Density-matrix bounds for PH⁺ as its bond stretches, (5e, 5o)

The bond length is set to r = 1.2, 1.44, 1.7, 2.1, 2.4, 2.9 and 3.6 Å. At each point H is the Coulomb Hamiltonian of 5 electrons in the 5 natural orbitals of a ²B₁ CASSCF/cc-pVDZ solution, with 5 inner orbitals (3 a₁, 1 b₁, 1 b₂) kept full. This finite model is defined by its integrals in double precision, and its lower bounds say nothing about the continuum.

Orbitals at 1.44 Å (C2v labels; main atomic weights):
1 (a₁): σ; P 3s 37%, H 1s 36%
2 (a₁): σ on P; P 3s 51%, P 3p 38%
3 (b₁), 4 (b₂): P 3pπ
5 (a₁): σ*; H 1s 50%, P 3p 38%

E(r) is H's lowest doublet eigenvalue, in millihartree (mEh) from −340.925 hartree. The correlation energy will mean its depth below Φ, the high-spin determinant of these orbitals with most weight in that state. How do the lower bounds hold up along this path, and what do they prove about its shape?

Energy bounds are rounded outwards (lower ones down, upper ones up). The gaps and percentages that follow come from the printed numbers, and are rounded up where marked ≤.

⟨H⟩ is linear in the one- and two-electron density matrices (the moments), so its minimum under conditions that every state obeys is a lower bound, here certified in interval arithmetic. The minimizing moments are called the optimum. With annihilators a, occupations n = a†a and their total N, ⟨B†B⟩ ≥ 0 for any linear combination B of monomials aa (D), a†a† (Q) or a†a (G). For aaa (T1) or a†aa (T2), the three-electron terms cancel in ⟨B†B + BB†⟩ ≥ 0. With S_z = S = 1/2, the sum rules are ⟨X(N↑ − 3)⟩ = ⟨X(N↓ − 2)⟩ = ⟨XS₊⟩ = 0 for X = 1 or a†a.

Full CI gives the trial state Ψ (²B₁), which is numerically exact, so the gaps below are the lower bounds' own slack.
r | natural occupations | weight of Φ | correlation energy | E ≤
1.2 Å | 1.99 1.93 1.00 0.06 0.02 | 0.96 | 35.6 | −5.388
1.44 Å | 1.98 1.94 1.00 0.06 0.03 | 0.96 | 39.0 | −39.165
1.7 Å | 1.97 1.92 1.00 0.06 0.05 | 0.94 | 45.6 | −23.760
2.1 Å | 1.96 1.83 1.00 0.16 0.05 | 0.89 | 63.1 | 19.025
2.4 Å | 1.96 1.69 1.00 0.30 0.04 | 0.81 | 83.6 | 43.855
2.9 Å | 1.96 1.39 1.00 0.60 0.04 | 0.61 | 129 | 63.853
3.6 Å | 1.97 1.14 1.00 0.86 0.04 | 0.45 | 188 | 70.232
At 3.6 Å, Φ is a poor reference. It may lie well above the Hartree–Fock determinant, which would make the relative gaps there look smaller.

Lower bounds, with each gap as a share of the correlation energy:
r | DQ | DQG | DQG+T1 | DQG+T1+T2
1.2 Å | −21.88 (46%) | −8.60 (9.0%) | −5.522 (0.38%) | −5.389 (≤ 0.0029%)
1.44 Å | −56.87 (45%) | −41.57 (6.2%) | −39.326 (0.41%) | −39.166 (≤ 0.0026%)
1.7 Å | −43.00 (42%) | −25.651 (4.1%) | −23.985 (0.49%) | −23.761 (≤ 0.0022%)
2.1 Å | 0.37 (30%) | 17.301 (2.7%) | 18.767 (0.41%) | 19.022 (0.0048%)
2.4 Å | 25.69 (22%) | 41.869 (2.4%) | 43.601 (0.30%) | 43.852 (0.0036%)
2.9 Å | 43.0 (16%) | 61.13 (2.1%) | 63.668 (0.14%) | 63.850 (0.0023%)
3.6 Å | 51.25 (10%) | 67.25 (1.6%) | 70.139 (0.049%) | 70.231 (≤ 0.00054%)
mean seconds | 0.08 | 0.2 | 0.3 | 0.9

Next is the DQG optimum, uncertified. An eigenvalue is the least value of a condition's mean square over B with coefficients of norm 1 (– if above −10⁻⁵).
r | DQG gap | largest difference from Ψ's occupations | T1 eigenvalue | T2 eigenvalue | gap closed by T1
1.2 Å | 3.212 | 0.0069 | −0.0081 | −0.012 | 96%
1.44 Å | 2.405 | 0.0071 | −0.0057 | −0.0084 | 93%
1.7 Å | 1.891 | 0.0070 | −0.0041 | −0.0063 | 88%
2.1 Å | 1.724 | 0.011 | −0.0054 | −0.0084 | 85%
2.4 Å | 1.986 | 0.015 | −0.011 | −0.017 | 87%
2.9 Å | 2.723 | 0.017 | −0.016 | −0.022 | 93%
3.6 Å | 2.982 | 0.019 | −0.017 | −0.021 | 97%

At 1.2 Å, where the DQG gap is largest in mEh, Ψ has the leading weights |22100⟩ 0.959, |20120⟩ 0.029, |21101⟩ 0.0032 (digits are occupations of that point's natural orbitals, in order). The DQG optimum violates T1, for example on orbitals 1 [σ], 2 [σ on P], 3 [P 3pπ] and 5 [σ*]. Take B₁ = a₃↑a₂↓a₁↓ and B₂ = a₅↑a₃↓a₁↓ (braces are anticommutators).
rounded mean of | Ψ | DQG
{B₁†, B₁} = n₁↓n₂↓n₃↑ + (1−n₁↓)(1−n₂↓)(1−n₃↑) = 1 − n₁↓ − n₂↓ − n₃↑ + n₁↓n₂↓ + n₁↓n₃↑ + n₂↓n₃↑ | 0.9601 | 0.9658
{B₂†, B₂} = n₁↓n₃↓n₅↑ + (1−n₁↓)(1−n₃↓)(1−n₅↑) | 0.0026 | 0.0010
{B₁†, B₂} = [n₁↓ + (1−n₁↓)]a†₂↓a†₃↑a₅↑a₃↓ = a†₂↓a†₃↑a₅↑a₃↓ | 0.0452 | 0.0600
In the last column the cross term's size exceeds the Cauchy–Schwarz limit √(0.9658×0.0010) = 0.0311. For B = B₁ − 11B₂, ⟨B†B + BB†⟩ = 0.9658 + 121×0.0010 − 22×0.0600 = −0.2332, against 0.2803 in Ψ. Alone, this 2×2 block gives E ≥ −8.28, closing 10% of the gap.

That optimum also violates T2, for example on orbitals 1 [σ], 2 [σ on P], 3 [P 3pπ] and 5 [σ*]. Take B₁ = a†₃↓a₂↓a₁↓ and B₂ = a†₃↑a₅↑a₁↓.
rounded mean of | Ψ | DQG
{B₁†, B₁} = n₁↓n₂↓(1−n₃↓) + (1−n₁↓)(1−n₂↓)n₃↓ = n₃↓ + n₁↓n₂↓ − n₁↓n₃↓ − n₂↓n₃↓ | 0.9601 | 0.9662
{B₂†, B₂} = n₁↓(1−n₃↑)n₅↑ + (1−n₁↓)n₃↑(1−n₅↑) | 0.0026 | 0.0010
{B₁†, B₂} = [n₁↓ + (1−n₁↓)]a†₂↓a†₃↑a₅↑a₃↓ = a†₂↓a†₃↑a₅↑a₃↓ | 0.0452 | 0.0600
In the last column the cross term's size exceeds the Cauchy–Schwarz limit √(0.9662×0.0010) = 0.0311. For B = B₁ − 11B₂, ⟨B†B + BB†⟩ = 0.9662 + 121×0.0010 − 22×0.0600 = −0.2328, against 0.2803 in Ψ. Alone, this 2×2 block gives E ≥ −8.41, closing 5.9% of the gap.

At 1.44 Å, Ψ has the leading weights |22100⟩ 0.956, |20120⟩ 0.026, |02102⟩ 0.0055. The DQG optimum violates T2, for example on orbitals 1 [σ], 2 [σ on P] and 5 [σ*]. Take B₁ = a†₅↑a₂↓a₁↓ and B₂ = a†₂↑a₅↓a₁↓.
rounded mean of | Ψ | DQG
{B₁†, B₁} = n₁↓n₂↓(1−n₅↑) + (1−n₁↓)(1−n₂↓)n₅↑ = n₅↑ + n₁↓n₂↓ − n₁↓n₅↑ − n₂↓n₅↑ | 0.9565 | 0.9615
{B₂†, B₂} = n₁↓(1−n₂↑)n₅↓ + (1−n₁↓)n₂↑(1−n₅↓) | 0.0054 | 0.0029
{B₁†, B₂} = −[n₁↓ + (1−n₁↓)]a†₂↑a†₂↓a₅↓a₅↑ = −a†₂↑a†₂↓a₅↓a₅↑ | 0.0564 | 0.0646
In the last column the cross term's size exceeds the Cauchy–Schwarz limit √(0.9615×0.0029) = 0.0528. For B = B₁ − 11B₂, ⟨B†B + BB†⟩ = 0.9615 + 121×0.0029 − 22×0.0646 = −0.1088, against 0.3691 in Ψ. Alone, this 2×2 block gives E ≥ −41.52, closing 2.1% of the gap.

That optimum also violates T1, for example on orbitals 2 [σ on P], 4 [P 3pπ] and 5 [σ*]. Take B₁ = a₅↓a₅↑a₄↑ and B₂ = a₄↑a₂↓a₂↑.
rounded mean of | Ψ | DQG
{B₁†, B₁} = n₄↑n₅↑n₅↓ + (1−n₄↑)(1−n₅↑)(1−n₅↓) = 1 − n₄↑ − n₅↑ − n₅↓ + n₄↑n₅↑ + n₄↑n₅↓ + n₅↑n₅↓ | 0.9565 | 0.9617
{B₂†, B₂} = n₂↑n₂↓n₄↑ + (1−n₂↑)(1−n₂↓)(1−n₄↑) | 0.0034 | 0.0022
{B₁†, B₂} = [n₄↑ + (1−n₄↑)]a†₅↑a†₅↓a₂↓a₂↑ = a†₅↑a†₅↓a₂↓a₂↑ | −0.0564 | −0.0646
In the last column the cross term's size exceeds the Cauchy–Schwarz limit √(0.9617×0.0022) = 0.0460. For B = B₁ + 11B₂, ⟨B†B + BB†⟩ = 0.9617 + 121×0.0022 − 22×0.0646 = −0.1933, against 0.1271 in Ψ. Alone, this 2×2 block gives E ≥ −41.53, closing 1.7% of the gap.

At 3.6 Å, Ψ has the leading weights |22100⟩ 0.447, |20120⟩ 0.306, |21110⟩ 0.228. The DQG optimum violates T1, for example on orbitals 1 [P 3sσ], 2 [σ], 4 [σ*] and 5 [P 3pπ]. Take B₁ = a₅↓a₂↓a₁↑ and B₂ = a₅↓a₄↑a₁↓.
rounded mean of | Ψ | DQG
{B₁†, B₁} = n₁↑n₂↓n₅↓ + (1−n₁↑)(1−n₂↓)(1−n₅↓) = 1 − n₁↑ − n₂↓ − n₅↓ + n₁↑n₂↓ + n₁↑n₅↓ + n₂↓n₅↓ | 0.001 | 0.007
{B₂†, B₂} = n₁↓n₄↑n₅↓ + (1−n₁↓)(1−n₄↑)(1−n₅↓) | 0.000 | 0.001
{B₁†, B₂} = [n₅↓ + (1−n₅↓)]a†₁↑a†₂↓a₄↑a₁↓ = a†₁↑a†₂↓a₄↑a₁↓ | 0.000 | 0.013
In the last column the cross term's size exceeds the Cauchy–Schwarz limit √(0.007×0.001) = 0.003. For B = B₁ − B₂, ⟨B†B + BB†⟩ = 0.007 + 0.001 − 2×0.013 = −0.018, against 0.001 in Ψ. Alone, this 2×2 block, the better of two tried, gives E ≥ 67.77, closing 17% of the gap.

One point's lower bound and another's upper bound enclose E(3.6 Å) − E(1.44 Å), which the trial energies put at 109.397.
conditions | at least | at most | width over that
DQG | 67.25 − (−39.165) = 106.415 | 70.232 − (−41.57) = 111.802 | 4.9%
DQG+T1 | 70.139 − (−39.165) = 109.304 | 70.232 − (−39.326) = 109.558 | 0.23%
DQG+T1+T2 | 70.231 − (−39.165) = 109.396 | 70.232 − (−39.166) = 109.398 | 0.0018%
DQG proves that 1.44 Å is the lowest of these points in this orbital space, whereas DQ cannot rule out 1.7 Å.